Density-matrix conditions for a 12-site piece of the triangular lattice in the extended Hubbard model

The sites, with one orbital each, lie on a triangular grid:

   1   2   3       4
 5       6   7   8   9
  10  11  12

The 17 nearest-neighbour bonds are 1–2–3, 6–7–8–9, 10–11–12, 1–5, 2–6, 3–6, 3–7, 4–8, 4–9, 5–10, 6–11, 6–12 and 7–12. The Hamiltonian is H = −t Σ hᵢⱼ + U Σ nᵢ↑nᵢ↓ + V Σ (nᵢ − 1)(nⱼ − 1), where hᵢⱼ = Σσ (c†ᵢσ cⱼσ + h.c.) hops along a bond. Here t = −1, U = 3 and V = 1.5 on the bonds, so energies are in units of |t|.

We bound E₀, the lowest energy of this finite lattice model with 13 electrons and any spin, by minimizing ⟨H⟩ under conditions that every two-electron density matrix obeys. The dual solutions are verified in interval arithmetic.

Bounds are rounded outwards (lower ones down, upper ones up). Gaps, gains and their percentages come from the printed numbers.

The one-electron levels are −2.258, −1.749, −1.414, −1.376, −1, −0.867, 0, 0.232, 1.414, 1.556, 2.097 and 3.366, so 13 free electrons leave an open shell, with one in the orbital at 0. The best determinant found gives E₀ ≤ −10.390 and a Lanczos vector of spin 1/2 over 731,808 determinants gives E₀ ≤ −11.091, a correlation energy of 0.701.

Averaged over spin rotations and the four permutations of the sites that preserve H, the one- and two-electron density matrices have 2169 distinct entries, which fix ⟨H⟩ and are tied by ⟨Σnᵢ⟩ = 13 and ⟨c†c(Σnᵢ − 13)⟩ = 0. Condition D asks for ⟨A†A⟩ ≥ 0 for every combination A of products cc, which gives blocks of 78 singlet and 66 triplet pairs. Alone, it lets all 78 electron pairs take the ground state of two electrons with the one-body terms divided by 12, after the products of charges are expanded. That energy is at least −1.1342 for a singlet and −1.1339 for a triplet, so E₀ ≥ 25.5 + 78×(−1.1342) = −62.9676. This puts 6.48 electrons in one orbital.

Q does the same for c†c†, and G for c†c less a constant, with 144 charge and 144 spin operators. T1 and T2 ask for ⟨A†A + AA†⟩ ≥ 0 with A made of ccc or of c†cc, in which three-electron terms cancel. Here their terms lie on at most two sites or on one of the 26 connected triples. Symmetry splits the blocks further.

conditions | largest block | seconds | E₀ ≥ | gap/correlation energy
DQ | 43 | 4.8 | −21.345 | 1463%
DG | 74 | 8.1 | −11.551 | 66%
DQG | 74 | 6.6 | −11.472 | 54%
DQG + T1 | 93 | 9.4 | −11.424 | 48%
DQG + T2 terms within a bond | 74 | 11 | −11.472 | 54%
DQG + T2 terms on any two sites | 206 | 16 | −11.462 | 53%
DQG + T1 + T2 | 287 | 30 | −11.364 | 39%

The optima found violate the missing conditions by these lowest eigenvalues, for A with a unit vector of coefficients over distinct products of spin orbitals.

optimum | Q (singlet, triplet) | G (charge, spin) | T1 (spin ½, 3/2) | T2 (spin ½, 3/2)
D | −5.3, −5.3 | −35, −36 | −5.3, −4.5 | −34, −34
DQ | imposed | −2.7, −1.5 | −0.50, −0.50 | −2.7, −1.4
DG | −0.11, −0.022 | imposed | −0.071, −0.0044 | −0.078, −0.010
DQG | imposed | imposed | −0.0091, −0.0093 | −0.012, −0.0088
DQG + T1 | imposed | imposed | imposed | −0.0094, −0.0087

A most violated T2 operator at the DQG optimum has 4%, 74% and 22% of its weight on one, two and three sites. Of the 0.108 that T1 and T2 gain together, T1 alone brings 44% and T2 within bonds 0%. Taking one block out of DQG lowers its unrounded bound by 9.813 for G's charge block, 0.282 for G's spin block, 0.054 for Q's singlets, 0.021 for Q's triplets, 0.013 for D's singlets and 0.006 for D's triplets. Some of the uncertified optimal moments compare with the symmetry-averaged trial state's as follows.

moment | DQ | DQG | all five | trial state
⟨n₁⟩ | 1.101 | 1.112 | 1.095 | 1.093
⟨n₂⟩ | 1.009 | 0.923 | 0.935 | 0.920
⟨n₃⟩ | 1.004 | 1.181 | 1.174 | 1.195
⟨n₄⟩ | 1.285 | 1.174 | 1.179 | 1.176
⟨n₅⟩ | 1.114 | 0.962 | 0.975 | 0.966
⟨n₁↑n₁↓⟩ | 0.136 | 0.241 | 0.238 | 0.242
⟨n₂↑n₂↓⟩ | 0.038 | 0.181 | 0.190 | 0.185
⟨n₃↑n₃↓⟩ | 0.004 | 0.273 | 0.276 | 0.304
⟨n₄↑n₄↓⟩ | 0.315 | 0.282 | 0.290 | 0.295
⟨n₅↑n₅↓⟩ | 0.164 | 0.183 | 0.195 | 0.196
⟨h₁₂⟩ | −0.287 | −1.003 | −1.024 | −1.009
⟨h₁₅⟩ | −0.588 | −1.224 | −1.226 | −1.254
⟨h₂₃⟩ | −0.014 | −0.989 | −0.989 | −1.032
⟨h₂₆⟩ | −0.014 | −0.925 | −0.925 | −0.944
⟨h₃₆⟩ | −0.005 | −0.781 | −0.795 | −0.806
⟨S₁·S₂⟩ | −0.049 | −0.152 | −0.154 | −0.138
⟨S₁·S₅⟩ | −0.101 | −0.235 | −0.226 | −0.219
⟨S₂·S₃⟩ | −0.001 | −0.142 | −0.135 | −0.136
⟨S₂·S₆⟩ | −0.001 | −0.103 | −0.100 | −0.101
natural occupation 6 | 1.004 | 1.899 | 1.894 | 1.932
natural occupation 7 | 1.002 | 1.054 | 1.025 | 1.010
natural occupation 8 | 0.998 | 0.129 | 0.143 | 0.078

As the electron number N varies, the first three rungs give these lower bounds.

N | best determinant | trial spin | E₀ ≤ | DQ | DG | DQG | last gap/correlation energy
9 | −11.683 | 1/2 | −12.409 | −20.999 | −12.850 | −12.799 | 54%
10 | −12.440 | 1 | −13.177 | −22.947 | −13.677 | −13.622 | 60%
11 | −12.471 | 1/2 | −13.297 | −24.284 | −13.762 | −13.695 | 48%
12 | −11.645 | 0 | −12.536 | −25.501 | −13.022 | −12.916 | 43%
13 | −10.390 | 1/2 | −11.091 | −21.345 | −11.551 | −11.472 | 54%
14 | −8.602 | 0 | −9.137 | −16.861 | −9.438 | −9.371 | 44%
15 | −5.283 | 1/2 | −5.891 | −11.628 | −6.314 | −6.173 | 46%